Handy–Bessis bounds for the potential 0.5r + r⁴ inside a hard wall at r = 2 (five dimensions, ℓ = 0)

A particle in five dimensions has H = ½p² + V(r) inside a hard wall at r = 2, with V = 0.5r + r⁴ and ħ = m = 1. Its angular momentum is ℓ = 0. Bound the lowest level of this sector, E₀.

Bounds, including derived ones, are rounded outwards (lower ones down, upper ones up). Widths come from the printed numbers.

The reduced radial function u obeys −0.5u″ + Uu = Eu, with U = r⁻² + 0.5r + r⁴, and vanishes at the origin like r². The lowest state has no node, so μₜ = ∫rᵗ Gu dr, with G = r², are the moments of a positive measure. For a test function Gh, (H − E)Gh = GR with
  R = −0.5h″ − 2r⁻¹h′ + (r⁴ + 0.5r − E)h.
At E = E₀, ∫GRu dr = −σh(2), where σ = 0.5r² |u′| at r = 2. Taking h = rᵗ gives
  μₜ₊₄ + 0.5μₜ₊₁ − Eμₜ − 0.5t(t + 3)μₜ₋₂ + σ·2ᵗ = 0
With μ₀ = 1, in terms of E, μ₁, μ₋₁, μ₂, μ₃ and μ₄,
  σ = E − 0.5μ₁ − μ₄
  μ₅ = −2E + μ₁ + Eμ₁ + 2μ₋₁ − 0.5μ₂ + 2μ₄
  μ₆ = 5 − 4E + 2μ₁ + Eμ₂ − 0.5μ₃ + 4μ₄
  μ₇ = −8E + 13μ₁ + Eμ₃ + 7.5μ₄

Their Hankel matrix must be positive, also when weighted by 2r⁻¹ − 1. For instance,
  μ₃μ₅ − μ₄² = −2Eμ₃ + μ₁μ₃ + Eμ₁μ₃ − 0.5μ₂μ₃ + 2μ₃μ₄ + 2μ₃μ₋₁ − μ₄² ≥ 0
Where that fails, some h has R > 0 and is not negative at a wall, which the integral above forbids at E₀. At E = 4,
  h = r² − 4r + 4.1
  h′ = 2r − 4
  h″ = 2
  R = r⁶ − 4r⁵ + 4.1r⁴ + 0.5r³ − 6r² + 18.05r − 21.4 + 8r⁻¹
R is positive for 0 < r < 2, with minimum 0.068 at r ≈ 0.842. As h > 0 too, the local energy E + R/h exceeds E, and E₀ > 4 (Barta).
At E = 4.94,
  h = r⁶ − 7r⁵ + 16r⁴ − 9.2r³ − 8.3r² − 1.26r + 13.322
  h′ = 6r⁵ − 35r⁴ + 64r³ − 27.6r² − 16.6r − 1.26
  h″ = 30r⁴ − 140r³ + 192r² − 55.2r − 16.6
  R = r¹⁰ − 7r⁹ + 16r⁸ − 8.7r⁷ − 16.74r⁶ + 41.32r⁵ − 97.318r⁴ + 181.298r³ − 183.628r² + 95.6854r − 24.31068 + 2.52r⁻¹
R is positive for 0 < r < 2, with minimum 0.0074 at r ≈ 0.788. Also h > 0, so E₀ > 4.94.
At E = 5.6,
  h = r⁴ − 5.3r³ + 8.4r² − 1.7r − 3.7
  h′ = 4r³ − 15.9r² + 16.8r − 1.7
  h″ = 12r² − 31.8r + 16.8
  R = r⁸ − 5.3r⁷ + 8.4r⁶ − 1.2r⁵ − 11.95r⁴ + 33.88r³ − 61.89r² + 55.37r − 21.28 + 3.4r⁻¹
R is positive for 0 < r < 2, with minimum 0.012 at r ≈ 1.27. Here h(2) = 0.1, and h changes sign at r ≈ 1.70. Kept only where h < 0, so that hR < 0, the test function is a trial state of energy below E, so E₀ < 5.6.
At E = 5.02,
  h = −r⁶ + 6.7r⁵ − 14.6r⁴ + 7.1r³ + 10r² − 1.63r − 10.339
  h′ = −6r⁵ + 33.5r⁴ − 58.4r³ + 21.3r² + 20r − 1.63
  h″ = −30r⁴ + 134r³ − 175.2r² + 42.6r + 20
  R = −r¹⁰ + 6.7r⁹ − 14.6r⁸ + 6.6r⁷ + 18.37r⁶ − 42.564r⁵ + 93.503r⁴ − 164.642r³ + 153.385r² − 60.8869r + 1.90178 + 3.26r⁻¹
R is positive for 0 < r < 2, with minimum 0.0036 at r ≈ 1.16. Here h(2) = 0.001, and h changes sign just inside the wall, so E₀ < 5.02.
The table has the best bounds found as more moments are used, each with an exactly checked h. Diagonalization guides the search for E. The interval's width is relative to the first excitation energy in this sector, E₁ − E₀ ≈ 5.96.

moments up to | matrix size | E₀ | width | seconds
r⁴ | 3 | ≥ −0.1 | — | 0.05
r⁶ | 4 | ≥ 4.2 | — | 0.07
r⁸ | 5 | [4.82, 5.44] | 0.10 | 0.09
r¹⁰ | 6 | [4.954, 5.010] | 0.0094 | 0.1
r¹² | 7 | [4.9874, 4.9912] | 6.4×10⁻⁴ | 0.1
r¹⁴ | 8 | [4.98926, 4.98966] | 6.7×10⁻⁵ | 0.2
r¹⁶ | 9 | [4.989392, 4.989450] | 9.7×10⁻⁶ | 0.2
r²⁰ | 11 | [4.98942950, 4.98943001] | 8.6×10⁻⁸ | 0.3

With moments up to r⁸: without the matrix weighted by 2r⁻¹ − 1, only E₀ ≥ 2.5 is found.

E₀ is concave in the coefficient of r⁴ in V, with slope ⟨r⁴⟩. The same method gives E₀ ≥ 4.8508615 at 0.9 and E₀ ≥ 5.120966 at 1.1. The chords to E₀ ≤ 4.98943001 at 1 put ⟨r⁴⟩ in [1.315, 1.386], and diagonalization gives 1.349.

Let E* be the lowest level for ℓ = 1. With test functions r³ h, and now μₜ = ∫rᵗ r³ u dr and σ = 0.5r³ |u′| at r = 2,
  R = −0.5h″ − 3r⁻¹h′ + (r⁴ + 0.5r − E)h
  μₜ₊₄ + 0.5μₜ₊₁ − Eμₜ − 0.5t(t + 5)μₜ₋₂ + σ·2ᵗ = 0
  σ = E − 0.5μ₁ − μ₄
  μ₅ = −2E + μ₁ + Eμ₁ + 3μ₋₁ − 0.5μ₂ + 2μ₄
  μ₆ = 7 − 4E + 2μ₁ + Eμ₂ − 0.5μ₃ + 4μ₄
At E = 7.1,
  h = −r⁴ + 3r³ + 5r² − 24.8r + 21.605
  h′ = −4r³ + 9r² + 10r − 24.8
  h″ = −12r² + 18r + 10
  R = −r⁸ + 3r⁷ + 5r⁶ − 25.3r⁵ + 30.205r⁴ − 18.8r³ − 29.9r² + 150.8825r − 188.3955 + 74.4r⁻¹
R is positive for 0 < r < 2, with minimum 0.028 at r ≈ 1.06. Also h > 0, so E* > 7.1.
At E = 7.5,
  h = −r⁶ + 40r⁴ − 159.2r³ + 230.55r² − 98.185r − 28.2295
  h′ = −6r⁵ + 160r³ − 477.6r² + 461.1r − 98.185
  h″ = −30r⁴ + 480r² − 955.2r + 461.1
  R = −r¹⁰ + 40r⁸ − 159.7r⁷ + 238.05r⁶ − 78.185r⁵ − 374.8295r⁴ + 1309.275r³ − 2498.2175r² + 2632.67275r − 1402.12875 + 294.555r⁻¹
R is positive for 0 < r < 2, with minimum 0.0024 at r ≈ 1.32. Here h(2) = 0.0005, and h changes sign just inside the wall, so E* < 7.5.
Moments up to r²⁰ put E* in [7.45443994, 7.45444010], and E* − E₀ in [2.46500993, 2.46501060].